A one-dimensional cluster A₂BC with contact forces

The real line holds two bosons A of mass 3, one particle B of mass 9 and one particle C of mass 1. H = Σpᵢ²/2mᵢ + Σgᵢⱼδ(xᵢ − xⱼ) over six pairs (ħ = 1), where g(AA) = −1, g(AB) = −2, g(AC) = −1 and g(BC) = −2. Is A₂BC stable, and where is the bottom E of its spectrum?

Decimal bounds, including those on the margin of stability, are rounded outwards (lower ones down, upper ones up). Percentages come from the printed bounds.

A pair of reduced mass μ has the cusp exp(−κ|x|), with κ = −μg: κ(AA) = 1 × 3/2 = 3/2, κ(AB) = 2 × 9/4 = 9/2, κ(AC) = 1 × 3/4 = 3/4 and κ(BC) = 2 × 9/10 = 9/5. So A₂ is bound at −½ × 3/2 × 1 = −3/4, AB is bound at −½ × 9/2 × 2 = −9/2, AC is bound at −½ × 3/4 × 1 = −3/8 and BC is bound at −½ × 9/5 × 2 = −9/5.

Hall–Post: the internal kinetic energy is the sum of the pairs' relative ones with weights (mᵢ + mⱼ)/16, and each weight divides that pair's energy. That gives E ≥ −(3/4)/(3/8) − 2 × (9/2)/(3/4) − 2 × (3/8)/(1/4) − (9/5)/(5/8) = −497/25 = −19.8800.

Barta: E is at least the least Hψ/ψ of any positive ψ. The product ψ of the six cusps cancels every δ, and decays in each gap at the rate a = Σκ of the pairs spanning it. With vᵢ = −∂ᵢ ln ψ/mᵢ, the six orderings up to reflection have
ordering | a | v | Hψ/ψ = −Σ½mv² | probability, rounded to sum to 1
AABC | 27/4, 21/2, 33/10 | −9/4, −5/4, 4/5, 33/10 | −243/32 − 75/32 − 72/25 − 1089/200 = −1461/80 | 0.2338
AACB | 27/4, 21/2, 54/5 | −9/4, −5/4, −3/10, 6/5 | −243/32 − 75/32 − 9/200 − 162/25 = −1317/80 | 0.0714
ABAC | 27/4, 171/20, 33/10 | −9/4, −1/5, 7/4, 33/10 | −243/32 − 9/50 − 147/32 − 1089/200 = −285/16 | 0.2872
ABCA | 27/4, 171/20, 27/4 | −9/4, −1/5, 9/5, 9/4 | −243/32 − 9/50 − 81/50 − 243/32 = −1359/80 | 0.1404
ACAB | 27/4, 171/20, 54/5 | −9/4, −9/5, −3/4, 6/5 | −243/32 − 81/50 − 27/32 − 162/25 = −1323/80 | 0.0877
BAAC | 54/5, 171/20, 33/10 | −6/5, 3/4, 7/4, 33/10 | −162/25 − 27/32 − 147/32 − 1089/200 = −1389/80 | 0.1795
The least value, in AABC, proves E ≥ −1461/80 = −18.2625. The probabilities go as 1/Πa, and averaging with their unrounded values gives E ≤ −17.5128.

The v need not be a gradient. Squaring ∂ᵢ + mᵢvᵢ proves E ≥ −max Σ½mv² whenever the separation speeds of two neighbours, before and after their exchange, add up to at least −2g: 2 for AA, 4 for AB, 2 for AC and 4 for BC. The optimum rounds to this, with v reversed and negated in mirror images.
ordering | v | Σ½mv²
AABC | −2.22, −1.22, 0.8, 3.16 | 17.498
AACB | −2.3, −1.3, −0.4, 1.24 | 17.4692
ABAC | −2.23, −0.21, 1.77, 3.23 | 17.5736
ABCA | −2.26, −0.22, 1.78, 2.32 | 17.537
ACAB | −2.34, −1.83, −0.73, 1.23 | 17.49525
BAAC | −1.21, 0.77, 1.77, 3.26 | 17.49095
In ABAC, for instance, AB has 2.02 + 1.98 = 4 with BAAC, BA has 1.98 + 2.02 = 4 with AABC and AC has 1.46 + 0.54 = 2 with ABCA. Hence E ≥ −17.5736.

For an upper bound, let the rate in a gap depend freely on the two groups that it separates: a = 6.8 for A–ABC, 10.9 for B–A₂C, 3.2 for C–A₂B, 10.5 for A₂–BC and 8.6 for AB–AC.
ordering | probability, rounded to sum to 1 | v | Σ½mv² | contacts Σga
AABC | 0.2376 | −34/15, −37/30, 73/90, 3.2 | 18.07 | −6.8 − 21 − 6.4 = −34.2
AACB | 0.0697 | −34/15, −37/30, −0.4, 109/90 | 16.67 | −6.8 − 10.5 − 21.8 = −39.1
ABAC | 0.2901 | −34/15, −0.2, 1.8, 3.2 | 17.87 | −13.6 − 17.2 − 3.2 = −34
ABCA | 0.1365 | −34/15, −0.2, 1.8, 34/15 | 17.21 | −13.6 − 17.2 − 6.8 = −37.6
ACAB | 0.0851 | −34/15, −1.8, −23/30, 109/90 | 16.81 | −6.8 − 8.6 − 21.8 = −37.2
BAAC | 0.1810 | −109/90, 23/30, 1.8, 3.2 | 17.46 | −21.8 − 8.6 − 3.2 = −33.6
The unrounded entries give E ≤ −17.5160, and sums of 3, 8 and 24 such functions, with identical particles told apart and then symmetrized, give −17.5171, −17.5177 and −17.5182 (0.56 s).

Against E ≤ −17.5182, relative gaps are 13% for Hall–Post, 4.2% for Barta and 0.021% for the unrounded v, whose bound is −17.5219 (10 ms). Uncertified, the optimum's multipliers (and the trial state) give probability 0.293 (0.291) to ABAC, 0.242 (0.239) to AABC and 0.179 (0.179) to BAAC, the trial state's three likeliest orderings, while ⟨δ⟩ is 3.62 (3.62) for AA, 5.37 (5.37) for AB, 2.26 (2.25) for AC and 2.71 (2.71) for BC.

The same bound on the fragments gives thresholds of −12 for C + A₂B, at least −7.9237 for A + ABC, −39/8 for AB + AC, −51/20 for A₂ + BC and at least −1.9728 for B + A₂C. So A₂BC is stable, by at least 5.5182 and at most 5.5219, against C + A₂B.